Band minimum with Rashba spin–orbit coupling, in a rectangular lattice with plane group p2mm

A spin-½ particle in the infinite plane has H = p² + 0.5 p₁σy − 0.5 p₂σx + V, where p₁ and p₂ are the components of −i∇ along ∇x and across it (on the side of ∇y), and

V = 0.4 C₁ + 0.3 C₂
C₁ = cos y
C₂ = cos x cos y

The coordinates are the phases bᵢ·r of the cell's reciprocal basis, so ∇² = ∂x² + 0.75∂y², with energies in units of ħ²b₁²/2m. Reciprocal vectors G = (h, j) have integer entries, and |G|² = h² + 0.75j². Bound its least energy E₁ over all Bloch vectors.

Bounds are rounded outwards (lower ones down, upper ones up), and squared distances are rounded up. Percentages come from the printed numbers.

Term by term, V ≥ v = −(0.4×1 + 0.3×1) = −0.7. First bound E₀, the least energy of p² + V, whose eigenfunction is positive and so fully symmetric.

function | t = p² | mean square
f₁ = 1 | 0 | 1
f₂ = cos y | 0.75 | 1/2
f₃ = cos x | 1 | 1/2
f₄ = cos x cos y | 1.75 | 1/4
f₅ = cos 2y | 3 | 1/2
f₆ = cos x cos 2y | 4 | 1/4

C₁f₁ = f₂
C₂f₁ = f₄
Vf₁ = 0.4 f₂ + 0.3 f₄
C₁f₂ = (1/2) f₁ + (1/2) f₅
C₂f₂ = (1/2) f₃ + (1/2) f₆
Vf₂ = 0.2 f₁ + 0.15 f₃ + 0.2 f₅ + 0.15 f₆

Orthogonal to f₁ and f₂, p² + V ≥ t + v ≥ 1 − 0.7 = 0.3. So E = −0.12 is a lower bound if the Schur complement of p² + V − E on f₁ and f₂ is nonnegative. Each other function lowers that by at most the product of its couplings over t + v − E, which leaves [[a, b], [b, c]], with
a = 0.12 − 0.0225/1.17 ≥ 0.1007
c = 0.435 − 0.01125/0.42 − 0.02/2.42 − 0.005625/3.42 ≥ 0.3983
b = 0.2
As a > 0 and ac ≥ b², E₀ ≥ −0.12. From above, f₁ + u f₂ has energy (0.4 u + 0.375 u²)/(1 + 0.5 u²), and u = −0.47 gives E₀ ≤ −0.094. More functions give −0.11257 ≤ E₀ ≤ −0.11256.

Without V the least energy is min [p² − 0.5 |p|] = −0.0625, so E₁ ≥ −0.7625. Multiplying the minimizing spinor plane wave by that eigenfunction gives E₁ ≤ E₀ − 0.0625 ≤ −0.1750. Completing squares, H = (p₁ + 0.25σy)² + (p₂ − 0.25σx)² − 0.125 + V. A gauge field, even a matrix one, can't bring the kinetic energy below that of the spinor's modulus, so this diamagnetic inequality gives E₁ ≥ E₀ − 0.125 ≥ −0.2376. Or give a share s of p² to the spin terms and the rest to V, and add the two parts' least energies. These rows include the best of s = 0.1, 0.2, …, 0.9:

s | spin part ≥ | lattice part ≥ | E₁ ≥
0.3 | −0.2084 | −0.1530 | −0.3614
0.5 | −0.1250 | −0.1986 | −0.3236
0.7 | −0.0893 | −0.2768 | −0.3661

V's symmetries, with the spin turned to match, and time reversal leave 1/4 of the zone, a quadrilateral with corners Γ = (0, 0), Y = (0, 1/2), X = (1/2, 0) and S = (1/2, 1/2). Keep 82 spinor waves, and use H ≥ p² − 0.5 |p| − 0.7 on the rest, with |p| ≥ |G| − max |k|, in a Schur complement at energy 0.5, to get a lower matrix. Cut the domain into cells, and let μ be the lower matrix's least eigenvalue at k, which is at most the lowest band there. For any point c, μ − |k − c|² is concave in k, so its least value at the corners bounds the whole cell. With rounded entries, eight triangles give E₁ ≥ −0.2097:

corners | μ there | c | squared distance to c | least difference
Γ, (0, 1/4), (1/4, 1/4) | −0.1469, −0.1774, −0.1957 | (0.16, 0.21) | 0.0587, 0.0268, 0.0093 | −0.2056
Γ, (1/4, 0), (1/8, 1/8) | −0.1469, −0.1982, −0.1889 | (0.21, 0.04) | 0.0453, 0.0028, 0.0127 | −0.2016
(0, 1/4), Y, (1/4, 1/4) | −0.1774, −0.1601, −0.1957 | (0.16, 0.33) | 0.0304, 0.0473, 0.0129 | −0.2086
(1/8, 1/8), (1/4, 0), (1/4, 1/4) | −0.1889, −0.1982, −0.1957 | (0.25, 0.12) | 0.0157, 0.0108, 0.0127 | −0.2090
(1/4, 0), X, (1/4, 1/4) | −0.1982, −0.1363, −0.1957 | (0.25, 0.12) | 0.0108, 0.0733, 0.0127 | −0.2096
(1/4, 1/4), Y, (1/4, 1/2) | −0.1957, −0.1601, −0.1889 | (0.18, 0.36) | 0.0140, 0.0471, 0.0196 | −0.2097
(1/4, 1/4), (1/4, 1/2), S | −0.1957, −0.1889, −0.1160 | (0.25, 0.36) | 0.0091, 0.0147, 0.0772 | −0.2048
(1/4, 1/4), X, S | −0.1957, −0.1363, −0.1160 | (0.33, 0.22) | 0.0071, 0.0652, 0.0877 | −0.2037

Ritz's value at about (0.238, 0.004), found by the bisection below, gives E₁ ≤ −0.198256. The slack is the distance to the best upper bound, as a share of E₀ − E₁ ≈ 0.0857. Now bisect the worst cell repeatedly, each half keeping its parent's bound if that is better. Here the corner values and distances aren't rounded.

method | E₁ ≥ | slack | time
diamagnetic | −0.2376 | 46% | –
sharing, s = 0.5 | −0.3236 | 146% | –
two triangles | −0.2430 | 52% | 13 ms
eight triangles | −0.2088 | 12% | 73 ms
30 triangles | −0.1998 | 1.8% | 0.3 s
120 triangles | −0.198263 | 0.0082% | 1.2 s

So −0.198263 ≤ E₁ ≤ −0.198256. At Γ the band is at least −0.1469, so the minimum isn't there. The spin terms gain between 1.37 and 1.38 times what they do without V. At other couplings:

spin–orbit terms times | E₀ − E₁ | without V | a near-best k
0.5 | [0.0217, 0.0218] | 0.0156 | (0.12, 0)
1 | [0.0856, 0.0858] | 0.0625 | (0.24, 0.004)
1.5 | [0.1994, 0.1995] | 0.1406 | (0.29, 0.50)